Lower bounds from spin-reflection positivity for a 12-site piece of the square lattice in the Hubbard model

The sites, with one orbital each, lie on a square grid:

 1   2   3
 4   5   6   7   8
     9  10  11
            12

The 15 nearest-neighbour bonds are 1–2–3, 4–5–6–7–8, 9–10–11–12, 1–4, 2–5, 3–6, 5–9, 6–10 and 7–11. The Hamiltonian is H = −t Σ hᵢⱼ + U Σ nᵢ↑nᵢ↓, where hᵢⱼ = Σσ (c†ᵢσ cⱼσ + h.c.) hops along a bond. Here t = 1 and U = 8, so energies are in units of t.

E(M) is the lowest energy of this finite lattice model with 12 electrons and Sᶻ = M, that is, with total spin at least M. We certify these energies and the spin gap.

Bounds are rounded outwards (lower ones down, upper ones up), unless marked ≈. Differences and percentages come from the printed numbers, and errors marked < are rounded up.

Sites 1, 3, 5, 7, 10 and 12 form one sublattice, against six in the other, and we start from half the difference, M = 0. Exchange particles and holes for the down spins, with a sign on one sublattice. A state becomes a 924×924 matrix W, indexed by the occupations a of six up electrons and b of six down holes. H acts as L(W) = TW + WT + D∘W, where T is the spinless hopping, ∘ multiplies entries, and D(a, b) = 48 − 8a·b. The cross term is minus a Gram matrix.

Replacing a Hermitian W by |W| can't raise that term and changes no other, so some lowest state has W₀ ⪰ 0 (Lieb). If W ≻ 0 and L(W) ⪰ eW, then E(0) tr(W₀W) = tr(W₀L(W)) ≥ e tr(W₀W). This matrix form of Barta's bound needs only 924×924 factorizations for 853,776 amplitudes. The one-electron levels are ±2.873, ±2, ±1.124, ±1, ±0.692 and 0 (twice). W = 1 has L(W) = 2T, so the lowest six give e ≈ 2×(−7.689) = −15.378. The best determinant found gives −3.58946 and a converged Lanczos vector −4.47550. Errors below are measured from the latter, as shares of the correlation energy between the two, 0.88604.

The matrix exp(−βT) is a projected spin-density-wave state, and multiplying its entries by exp(−gD), a Gutzwiller factor, keeps it positive. With tr W² = 1 and δ = 10⁻⁷ added to the diagonal, the largest e and the Rayleigh quotient bracket E(0) (a dash is below −100):

β | g = 0 | g = 0.05 | g = 0.1 | g = 0.2 | g = 0.3
0.1 | [−10.2, −2.5] | [−11.7, −1.8] | [−12.8, −1.3] | [−14.2, −0.6] | [−15, −0.2]
0.2 | [−6.4, −3.71] | [−8.7, −3.1] | [−10.6, −2.3] | [−13.0, −1.2] | [−14.3, −0.5]
0.3 | [−18, −3.75] | [−6.4, −3.78] | [−8.7, −3.1] | [−12.0, −1.7] | [−13.8, −0.8]
0.5 | [−73, −2.1] | [−13.5, −3.89] | [−6.0, −3.94] | [−10.2, −2.4] | [−12.8, −1.2]
1 | [–, 2.5] | [−39, −1.9] | [−11.3, −3.87] | [−8.2, −3.4] | [−11.4, −1.8]
2 | [–, 6.2] | [−61, 0.7] | [−23, −2.5] | [−10.7, −3.60] | [−11.1, −2.2]

The best lower bound here, at β = 0.5 and g = 0.1, errs by 172%, and the best upper bound, at the same point, by 60%. Lanczos vectors grown from W = 1 needn't be positive, so δ is tuned for their lower bounds.

steps | least eigenvalue of W | δ | E(0) ≥ | error | E(0) ≤ | error
4 | −0.003 | 0.03 | −7.02 | 287% | −3.903 | 65%
8 | −0.006 | 0.03 | −7.07 | 293% | −4.264 | 24%
12 | −0.007 | 0.03 | −9.61 | 579% | −4.395 | 9.1%
16 | −0.003 | 0.01 | −9.22 | 535% | −4.456 | 2.2%
24 | −10⁻⁴ | 0.001 | −5.76 | 145% | −4.47467 | 0.094%
32 | −10⁻⁴ | 3×10⁻⁴ | −5.45 | 110% | −4.47546 | 0.0045%
48 | 3×10⁻⁵ | 3×10⁻⁶ | −4.495 | 2.2% | −4.47550 | <0.002%

After 143 Lanczos steps, W's eigenvalues begin 0.370, 0.370, 0.206, 0.205 and 0.168. With δ = 10⁻⁹ it proves −4.47552 ≤ E(0) ≤ −4.47550, in 14 s. Other sectors go the same way.

M | size of W | free electrons | E(M) ≥ | E(M) ≤ | E(M) − E(M − 1)
0 | 924 | −15.378 | −4.4756 | −4.4755 | –
1 | 792 | −15.378 | −4.2900 | −4.2899 | [0.1855, 0.1857]
2 | 495 | −13.994 | −3.9507 | −3.9506 | [0.3392, 0.3394]
3 | 220 | −11.994 | −3.4205 | −3.4204 | [0.5301, 0.5303]
4 | 66 | −9.746 | −2.6690 | −2.6689 | [0.7514, 0.7516]
5 | 12 | −5.746 | −1.5594 | −1.5593 | [1.1095, 1.1097]
6 | 1 | 0.000 | 0.0000 | 0.0000 | [1.5593, 1.5594]

So the ground state is a singlet, and the lowest state of higher spin is 0.1855 to 0.1857 above it, against 0.000 for free electrons.